Closed-form bounds for a 16-site piece of the square lattice in the Hubbard model

The sites, with one orbital each, lie on a square grid:

 1   2   3   4       5   6
 7   8   9  10  11  12  13
    14  15      16

The 20 nearest-neighbour bonds are 1–2–3–4, 5–6, 7–8–…–13, 14–15, 1–7, 2–8, 3–9, 4–10, 5–12, 6–13, 8–14, 9–15 and 11–16. The Hamiltonian is H = −t Σ hᵢⱼ + U Σ nᵢ↑nᵢ↓, where hᵢⱼ = Σσ (c†ᵢσ cⱼσ + h.c.) hops along a bond. Here t = 1 and U = 12, so energies are in units of t.

We bracket E₀, the lowest energy of this finite lattice model with 16 electrons, from the bond graph and its spectrum. Working figures are rounded, while bounds come from interval arithmetic.

Bounds are rounded outwards (lower ones down, upper ones up), and working figures to the nearest. Gaps and percentages come from the printed bounds.

The graph is bipartite, with the eight sites 1, 3, 6, 8, 10, 12, 15 and 16 on one sublattice and eight on the other, so by Lieb's theorem the ground state has spin 0. Its adjacency matrix A has four zero eigenvalues, and the others are ±x, where y = x² solves y⁶ − 20y⁵ + 145y⁴ − 480y³ + 741y² − 462y + 54 = 0. So x = 2.87843, 2.24922, 1.78032, 1.38463, 1.19144 and 0.38646. Dropping the repulsion gives E₀ ≥ −2Σx ≥ −19.742.

Langer and Mattis's bound splits H − 48 by spin, into two copies of Tσ + 3Σsᵢ(nᵢσ − ½), where Tσ is one spin's hopping and sᵢ = 2nᵢ,−σ − 1 = ±1 is conserved. With s the diagonal matrix of those signs, each is at least −½tr√(A² + 9 − 3(As + sA)). Changing sign on one sublattice reverses only the last term, so by concavity it can be dropped:
E₀ ≥ 48 − tr√(A² + 9) ≈ 48 − 2(4.1576 + 3.7495 + 3.4885 + 3.3041 + 3.2279 + 3.0248) − 4×3 = −5.9048, and the certified bound is E₀ ≥ −5.905.

Counting closed walks avoids the eigenvalues. From tr A² = 40, Jensen's inequality gives E₀ ≥ 48 − 16√(5/2 + 9) ≥ −6.259. The graph has 20 bonds, 35 two-bond paths, 62 three-bond paths, 13 three-armed stars, five 4-cycles, 18 tailed 4-cycles and three 6-cycles, so tr A⁴ = 2×20 + 4×35 + 8×5 = 220 and tr A⁶ = 2×20 + 12×35 + 6×62 + 12×13 + 48×5 + 12×18 + 12×3 = 1480. The Gauss rule with these moments of y = x² has nodes at the roots of 8y² − 62y + 45, 0.8106 and 6.9394, with weights 11.5896 and 4.4104. It can only overestimate √(y + 9), whose fourth derivative is negative, so E₀ ≥ −5.909, which recovers 99% of the 0.354 that Jensen lost.

For upper bounds, let the two spins fill the negative levels of −A with opposite staggered potentials ±Δ. At Δ = 5.8, with ω = √(x² + Δ²), each eigenvalue ±x contributes −x²/ω to the hopping energy and Δ/ω to the total staggered moment.

x | eigenvalues | ω | x²/ω | Δ/ω
2.87843 | 2 | 6.4750 | 1.2796 | 0.8958
2.24922 | 2 | 6.2209 | 0.8132 | 0.9323
1.78032 | 2 | 6.0671 | 0.5224 | 0.9560
1.38463 | 2 | 5.9630 | 0.3215 | 0.9727
1.19144 | 2 | 5.9211 | 0.2397 | 0.9795
0.38646 | 2 | 5.8129 | 0.0257 | 0.9978
0.00000 | 4 | 5.8000 | 0.0000 | 1.0000

The hopping energy is −6.4042, and the moment per site is m = 0.96676. Each site's double occupancy is (1 − mᵢ²)/4, and uneven moments only lower the total, so this spin-density wave's repulsion is at most 48(1 − m²) ≈ 3.1380, and E₀ ≤ −3.266. A self-consistent unrestricted determinant reaches −3.271, with |n↑ − n↓| = 0.99 (16), 0.97 (1, 4, 5, 6, 7, 13, 14, 15), 0.96 (2, 3, 10, 11, 12) and 0.95 (8, 9) on the sites in brackets.

A product of singlets puts the two-electron ground state on 1–7, 2–3, 4–10, 5–12, 6–13, 8–14, 9–15 and 11–16 (6 − √40 = −0.3246 each). The other 12 bonds average to zero, so E₀ ≤ −2.596.

With the unrestricted determinant, −5.905 ≤ E₀ ≤ −3.271, a gap of 81% of that state's binding energy from separate sites. Redoing the closed-form constructions at other U gives:

U | E₀ ≥ | ≤ spin-density wave | ≤ product of singlets | gap to the best of these
0.5 | −18.326 | −17.889 | −14.124 | 2.4%
1 | −17.070 | −16.116 | −12.492 | 5.9%
2 | −14.943 | −12.945 | −9.888 | 15%
4 | −11.773 | −8.572 | −6.627 | 37%
8 | −7.980 | −4.783 | −3.777 | 67%
16 | −4.641 | −2.471 | −1.969 | 88%